Necessary and sufficient conditions for the well e^(−r)/r^(3/2) to bind

In the continuum in three dimensions, H = −∇² − g v(r) (ħ = 1, mass ½), with v(r) = e^(−r)/r^(3/2). For angular momenta ℓ = 0, 1, 2, 3, 5, 6 and 12, bound the coupling at which the first bound state appears.

Bounds and their coefficients are rounded outwards (lower bounds down, sufficient couplings up). The table of lower bounds and the errors come from the printed numbers.

With t = ln r and λ = ℓ + ½, a sector binds exactly when some w(t), which stands for √r times the radial function, has ∫(w′² + λ²w²) dt < g∫q w² dt, where q = r²v. Hölder's inequality and the sharp Sobolev inequality on the line then require g^p I(p) ≥ C(2λ)^(2p−1), with I(p) = ∫q^p dt and C = p^p Γ(p)²/((p − 1)^(p−1) Γ(2p)) (Glaser–Martin–Grosse–Thirring). p = 1 is Bargmann's condition.

I(1) = ∫ e^(−r)/√r dr = √π ≈ 1.77245, so g ≥ 1.1283λ
I(5/4) = ∫ e^(−5r/4)/r^(3/8) dr ≈ 1.24778, so g ≥ 2.1599λ^(6/5)
I(3/2) = ∫ e^(−3r/2)/r^(1/4) dr ≈ 0.904098, so g ≥ 2.7313λ^(4/3)
I(2) = ∫ e^(−2r) dr = 1/2 = 0.5, so g ≥ 3.2659λ^(3/2)
I(3) = ∫ √r e^(−3r) dr = √3 √π/18 ≈ 0.170554, so g ≥ 3.4819λ^(5/3)
I(4) = ∫ r e^(−4r) dr = 1/16 = 0.0625, so g ≥ 3.4317λ^(7/4)
I(6) = ∫ r²e^(−6r) dr = 1/108 ≈ 0.00925926, so g ≥ 3.2558λ^(11/6)
p → ∞ is Hardy's bound. q peaks at r ≈ 0.500, where dq/dr = (1/(2√r) − √r)e^(−r) vanishes, and q ≤ 0.42889 gives g ≥ 2.3316λ².

The resulting lower bounds on g are:
ℓ | p = 1 | 5/4 | 3/2 | 2 | 3 | 4 | 6 | ∞
0 | 0.564 | 0.940 | 1.083 | 1.154 | 1.096 | 1.02 | 0.913 | 0.582
1 | 1.69 | 3.51 | 4.68 | 5.99 | 6.84 | 6.977 | 6.84 | 5.24
2 | 2.82 | 6.48 | 9.26 | 12.9 | 16.0 | 17.05 | 17.466 | 14.5
3 | 3.94 | 9.71 | 14.5 | 21.3 | 28.0 | 30.7 | 32.36 | 28.5
5 | 6.20 | 16.7 | 26.5 | 42.1 | 59.6 | 67.7 | 74.1 | 70.5
6 | 7.33 | 20.4 | 33.1 | 54.1 | 78.8 | 90.8 | 100.6 | 98.5
12 | 14.1 | 44.7 | 79.2 | 144 | 234 | 285 | 333 | 364

As v never rises, the s wave also needs √g ∫√v dr ≥ π/2 (Calogero–Cohn), and ∫√v dr ≈ 4.31160 gives g ≥ 0.13.

Any trial w gives a sufficient coupling, the left side's integral over the right's. Calogero's has a kink at r = R, and the Sobolev optimizers are smooth.
ℓ = 0: √min(r/R, R/r) with R = 0.38 gives 1/0.65557, or 1.53. sech(ln(r/0.3)/2) gives (4/3)/1.13289, or 1.1770.
ℓ = 1: min(r/R, R/r)^(3/2) with R = 0.46 gives 3/0.27197, or 11.04. sech³(ln(r/0.39)/2) gives (192/35)/0.779853, or 7.035.
ℓ = 2: min(r/R, R/r)^(5/2) with R = 0.49 gives 5/0.16826, or 29.8. sech⁵(ln(r/0.42)/2) gives (2560/231)/0.631848, or 17.540.
ℓ = 3: min(r/R, R/r)^(7/2) with R = 0.5 gives 7/0.12130, or 57.8. sech⁸(7 ln(r/0.43)/16) gives (229376/12155)/0.576376, or 32.741.
ℓ = 5: min(r/R, R/r)^(11/2) with R = 0.49 gives 11/0.077656, or 141.7. sech⁸(11 ln(r/0.47)/16) gives (32768/1105)/0.383828, or 77.26.
ℓ = 6: min(r/R, R/r)^(13/2) with R = 0.49 gives 13/0.065784, or 198. sech⁸(13 ln(r/0.48)/16) gives (32768/935)/0.327836, or 106.91.
ℓ = 12: min(r/R, R/r)^(25/2) with R = 0.5 gives 25/0.034283, or 730. sech⁸(25 ln(r/0.49)/16) gives (163840/2431)/0.173534, or 388.4.

A validated node count gives the true thresholds, and relative errors are measured from the middle of its interval. The table has them for the better upper bound and for the best finite p above. Its last columns share out the latter's loss, unless that is negligible, between the two inequalities, in the true state (uncertified).
ℓ | between | upper bound's error | p | its error | Hölder's share | Sobolev's
0 | 1.17260 and 1.17261 | 0.37% | 2 | 1.6% | 81% | 19%
1 | 7.0187 and 7.0188 | 0.23% | 4 | 0.59% | 74% | 26%
2 | 17.5175 and 17.5176 | 0.13% | 6 | 0.29% | 71% | 29%
3 | 32.6762 and 32.6763 | 0.20% | 6 | 0.97% | 60% | 40%
5 | 76.980 and 76.981 | 0.36% | 6 | 3.7% | 55% | 45%
6 | 106.126 and 106.127 | 0.74% | 6 | 5.2% | 54% | 46%
12 | 378.93 and 378.94 | 2.5% | 6 | 12% | 54% | 46%